Pair creation of bosons on a square

The a are boson annihilation operators. Enclose the lowest eigenvalue E₀ of
  (a) H = 9a₁†a₁ + 14a₂†a₂ + 14a₃†a₃ + 9a₄†a₄ + (2a₁a₂ + 4a₁a₄ + 2a₂a₃ + 2a₃a₄ + h.c.)
  (b) H = 7a₁†a₁ + 7a₂†a₂ + 6a₃†a₃ + 9a₄†a₄ + (2a₁a₂ + 2a₁a₄ + 2a₂a₃ + 2a₃a₄ + h.c.)
  (c) H = 4a₁†a₁ + 4a₂†a₂ + 8a₃†a₃ + 8a₄†a₄ + (2a₁a₂ + a₁a₄ + a₂a₃ + 2a₃a₄ + h.c.)

Bounds are rounded outwards (lower ones down, upper ones up). Percentages come from the rounded numbers as printed.

(a) Write |A|² for A†A, and share each pair term between the squares of its two sites:
  |8a₁ + a₂† + 2a₄†|² = 5 + 64a₁†a₁ + a₂†a₂ + 4a₄†a₄ + (8a₁a₂ + 16a₁a₄ + 2a₄†a₂ + h.c.)
  |a₁† + 13a₂ + a₃†|² = 2 + a₁†a₁ + 169a₂†a₂ + a₃†a₃ + (13a₁a₂ + a₃†a₁ + 13a₂a₃ + h.c.)
  |a₂† + 13a₃ + a₄†|² = 2 + a₂†a₂ + 169a₃†a₃ + a₄†a₄ + (13a₂a₃ + a₄†a₂ + 13a₃a₄ + h.c.)
  |2a₁† + a₃† + 8a₄|² = 5 + 4a₁†a₁ + a₃†a₃ + 64a₄†a₄ + (2a₃†a₁ + 16a₁a₄ + 8a₃a₄ + h.c.)
Subtracting these from H with weights 1/8, 1/13, 1/13, 1/8 leaves R, where
  104R = −162 + 44a₁†a₁ + 83a₂†a₂ + 83a₃†a₃ + 44a₄†a₄ − (34a₃†a₁ + 34a₄†a₂ + h.c.).
Its quadratic part is diagonally dominant, hence nonnegative, so E₀ ≥ −81/52 ≥ −1.5577.

For an upper bound, take (14 − a₁†a₂† − 3a₁†a₄† − a₂†a₃† − a₃†a₄†)|0⟩. With amplitudes v₀ and vᵢⱼ, pair couplings g and frequencies ω, the energy is 2v₀Σ gᵢⱼvᵢⱼ + Σ (ωᵢ + ωⱼ)vᵢⱼ² over the squared norm. So ⟨H⟩ = [28·(−18) + 23 + 18·9 + 28 + 23]/208 = −67/52 ≤ −1.2884.

Hence −1.5577 ≤ E₀ ≤ −1.2884, a gap of 21% of the trial energy's depth below the vacuum (at 0). Numerically (uncertified) E₀ ≈ −1.4880, so the upper bound has 74% of the slack.

(b) Take
  |6a₁ + a₂† + a₄†|² = 2 + 36a₁†a₁ + a₂†a₂ + a₄†a₄ + (6a₁a₂ + 6a₁a₄ + a₄†a₂ + h.c.)
  |a₁† + 6a₂ + a₃†|² = 2 + a₁†a₁ + 36a₂†a₂ + a₃†a₃ + (6a₁a₂ + a₃†a₁ + 6a₂a₃ + h.c.)
  |a₂† + 5a₃ + a₄†|² = 2 + a₂†a₂ + 25a₃†a₃ + a₄†a₄ + (5a₂a₃ + a₄†a₂ + 5a₃a₄ + h.c.)
  |a₁† + a₃† + 8a₄|² = 2 + a₁†a₁ + a₃†a₃ + 64a₄†a₄ + (a₃†a₁ + 8a₁a₄ + 8a₃a₄ + h.c.)
Subtracting these from H with weights 1/6, 1/6, 1/5, 1/8 leaves R, where
  120R = −158 + 85a₁†a₁ + 76a₂†a₂ + 85a₃†a₃ + 76a₄†a₄ − (35a₃†a₁ + 44a₄†a₂ + h.c.).
Its quadratic part is diagonally dominant, hence nonnegative, so E₀ ≥ −79/60 ≥ −1.3167.

For an upper bound, take (8 − a₁†a₂† − a₁†a₄† − a₂†a₃† − a₃†a₄†)|0⟩. So ⟨H⟩ = [16·(−8) + 14 + 16 + 13 + 15]/68 = −35/34 ≤ −1.0294.

Hence −1.3167 ≤ E₀ ≤ −1.0294, a gap of 28% of the trial energy's depth below the vacuum (at 0). Numerically E₀ ≈ −1.2128, so the upper bound has 64% of the slack.

(c) Take
  |6a₁ + 2a₂† + a₄†|² = 5 + 36a₁†a₁ + 4a₂†a₂ + a₄†a₄ + (12a₁a₂ + 6a₁a₄ + 2a₄†a₂ + h.c.)
  |2a₁† + 6a₂ + a₃†|² = 5 + 4a₁†a₁ + 36a₂†a₂ + a₃†a₃ + (12a₁a₂ + 2a₃†a₁ + 6a₂a₃ + h.c.)
  |a₂† + 14a₃ + 2a₄†|² = 5 + a₂†a₂ + 196a₃†a₃ + 4a₄†a₄ + (14a₂a₃ + 2a₄†a₂ + 28a₃a₄ + h.c.)
  |a₁† + 2a₃† + 14a₄|² = 5 + a₁†a₁ + 4a₃†a₃ + 196a₄†a₄ + (2a₃†a₁ + 14a₁a₄ + 28a₃a₄ + h.c.)
Subtracting these from H with weights 1/12, 1/12, 1/28, 1/28 leaves R, where
  84R = −100 + 53a₁†a₁ + 53a₂†a₂ + 65a₃†a₃ + 65a₄†a₄ − (20a₃†a₁ + 20a₄†a₂ + h.c.).
Its quadratic part is diagonally dominant, hence nonnegative, so E₀ ≥ −25/21 ≥ −1.1905.

For an upper bound, take (14 − 3a₁†a₂† − a₁†a₄† − a₂†a₃† − 2a₃†a₄†)|0⟩. So ⟨H⟩ = [28·(−12) + 8·9 + 12 + 12 + 16·4]/211 = −176/211 ≤ −0.8341.

Hence −1.1905 ≤ E₀ ≤ −0.8341, a gap of 43% of the trial energy's depth below the vacuum (at 0). Numerically E₀ ≈ −1.0022, so the lower bound has 53% of the slack.